Zero-point energy of singlet FSnBr with the exact kinetic energy

In singlet FSnBr, let ρ₁ and ρ₂ be the vectors from the central Sn to F and Br, in units of 1.953 and 2.544 Å, and θ the angle between them. Put uᵢ = 1/|ρᵢ|, zᵢ = 1 − uᵢ and d = cos θ + 0.14. With the commonest isotopes and the centre of mass removed, in cm⁻¹,

H = −0.2326∇₁² − 0.03301∇₂² − (0.192∇₁ + 0.1474∇₂)² + V₁ + V₂ + (0.2326u₁² + 0.03301u₂²)(56400d² + 30300d³) + W,
V₁ = 305000z₁² − 414000z₁³ + 20000000z₁⁶,
V₂ = 249000z₂² − 360000z₂³ + 20000000z₂⁶,
W = 35000z₁z₂ + 3700z₁u₁d + 6200z₂u₁d.

The potential was fitted to B3LYP/def2-TZVPP gradients near equilibrium, except for the sixth powers, which were added to keep each Vᵢ above most of its quadratic term. The rounded numbers define H. Bound the lowest of its levels E₀ ≤ E₁ ≤ … with zero angular momentum. All claims are about this model, not about experiment.

Bounds, including any figure marked "at least", are rounded outwards (lower ones down, upper ones up), and the coefficients of inequalities in the safe direction. Gaps and percentages come from the printed bounds.

Three steps lead to a solvable operator below H. The term with the sum of gradients is the central Sn atom's kinetic energy, which is nonnegative and is dropped. By Sturm's theorem V₁ ≥ 251000z₁² and V₂ ≥ 204000z₂². And completing squares, 35000z₁z₂ ≥ −11300z₁² − 27200z₂², 3700z₁u₁d ≥ −3930z₁² − 3750·0.2326u₁²d² and 6200z₂u₁d ≥ −11100z₂² − 3750·0.2326u₁²d²; the bend on the other bond is lowered by the same 7500d², to match.

At zero angular momentum ψ depends only on the lengths ρᵢ and on c = cos θ, and on ρ₁ρ₂ψ each −∇ᵢ² acts as −∂²/∂ρᵢ² + uᵢ²L², with L² = −∂_c(1 − c²)∂_c. What is left therefore separates, since both bonds see the same angular operator L² + 48900d² + 30300d³. Its lowest levels λ are at least 217.9, 653.06 and 1085.43, as found in Legendre polynomials with the potential among high degrees replaced by its minimum.

Each bond is then a Kratzer problem k(−∂²/∂ρ² + λu²) + Dz², with levels D(1 − g/n²) for g = D/k and n = v + ½ + √(g + λ + ¼), v = 0, 1, …. For Sn–F, k = 0.2326 and D = 251000 − 11300 − 3930 = 235770, so g ≈ 1013630 and the lowest has n − √g ≈ 0.608333 and an energy of at least 284.66. For Sn–Br, k = 0.03301 and D = 204000 − 27200 − 11100 = 165700, so g ≈ 5019690 and the lowest has n − √g ≈ 0.548684 and an energy of at least 81.12. Adding the two bonds' energies at the same λ, for quanta (v₁, v₂, angular), gives E₀ ≥ 365.78 from (0, 0, 0), E₁ ≥ 481.12 from (0, 0, 1), E₂ ≥ 513.49 from (0, 1, 0) and E₃ ≥ 595.61 from (0, 0, 2) (200 ms).

That bound on E₀ is 105.1 under the best upper bound below, or 22% of E₀. In the best trial state below (uncertified), the central atom's kinetic energy accounts for 47.8 of it, the lowered stretching curves for 35.0 and the cross terms for 20.7; the other 1.6 is gained by relaxing the state.

Temple's inequality needs a bound on E₁ above E₀ ≈ 470.9, and 481.12 leaves a margin of only 10. Call the separable operator H₀. The levels of H₀ + t(H − H₀) rise with t, so a lower bound at one t holds at all larger t, and for H. If at some t a level's Ritz value is under the known bound on the next, Lehmann's method bounds that level and all lower ones from below. Starting from the separable state (0, 1, 0), with 520 functions (29 s):

t | known | Ritz value of the level beneath, at this t | new bounds
0.22 | E₂ ≥ 513.49 | 509.0 | E₁ ≥ 509

Now take ρ₁^1065.2 exp(−1064ρ₁) ρ₂^2134.2 exp(−2133ρ₂) (1 − cos θ)^120(1 + cos θ)^90 times a polynomial in ρ₁, ρ₂ and cos θ. All integrals are rational multiples of its norm (4.0 s). The Ritz energy ε is an upper bound, and with E₁ ≥ 509 and the variance σ², Temple's lower bound is ε − σ²/(509 − ε), provided that the denominator is positive.

degree | functions | ε | σ² | Temple's bound | gap/E₀
0 | 1 | 472.2 | 737.1 | 452.1 | 4.3%
2 | 10 | 471.1 | 142.3 | 467.2 | 0.83%
4 | 35 | 470.900 | 1.824 | 470.851 | 0.010%
6 | 84 | 470.89795 | 0.02211 | 470.89736 | 0.00013%
8 | 165 | 470.897933 | 0.0004747 | 470.897919 | 3.0×10⁻⁶%
10 | 286 | 470.897932 | 1.566×10⁻⁵ | 470.897931 | 2.1×10⁻⁷%

So 470.897931 ≤ E₀ ≤ 470.897932 for singlet FSnBr. The harmonic frequencies of this H are 573.66, 237.91 and 132.76, and half their sum, 472.165, is too high by at least 1.2. The best state has ⟨z₁⟩ = 0.00205, ⟨z₂⟩ = 0.000901 and ⟨d⟩ = −0.0024, uncertified.

Gaps and ratios use the printed bounds unless stated. Intermediate decimals and uncertified values are each rounded from full precision, but the half sum and the gain from relaxing use the printed ones. The final lower bound is the row of degree 10.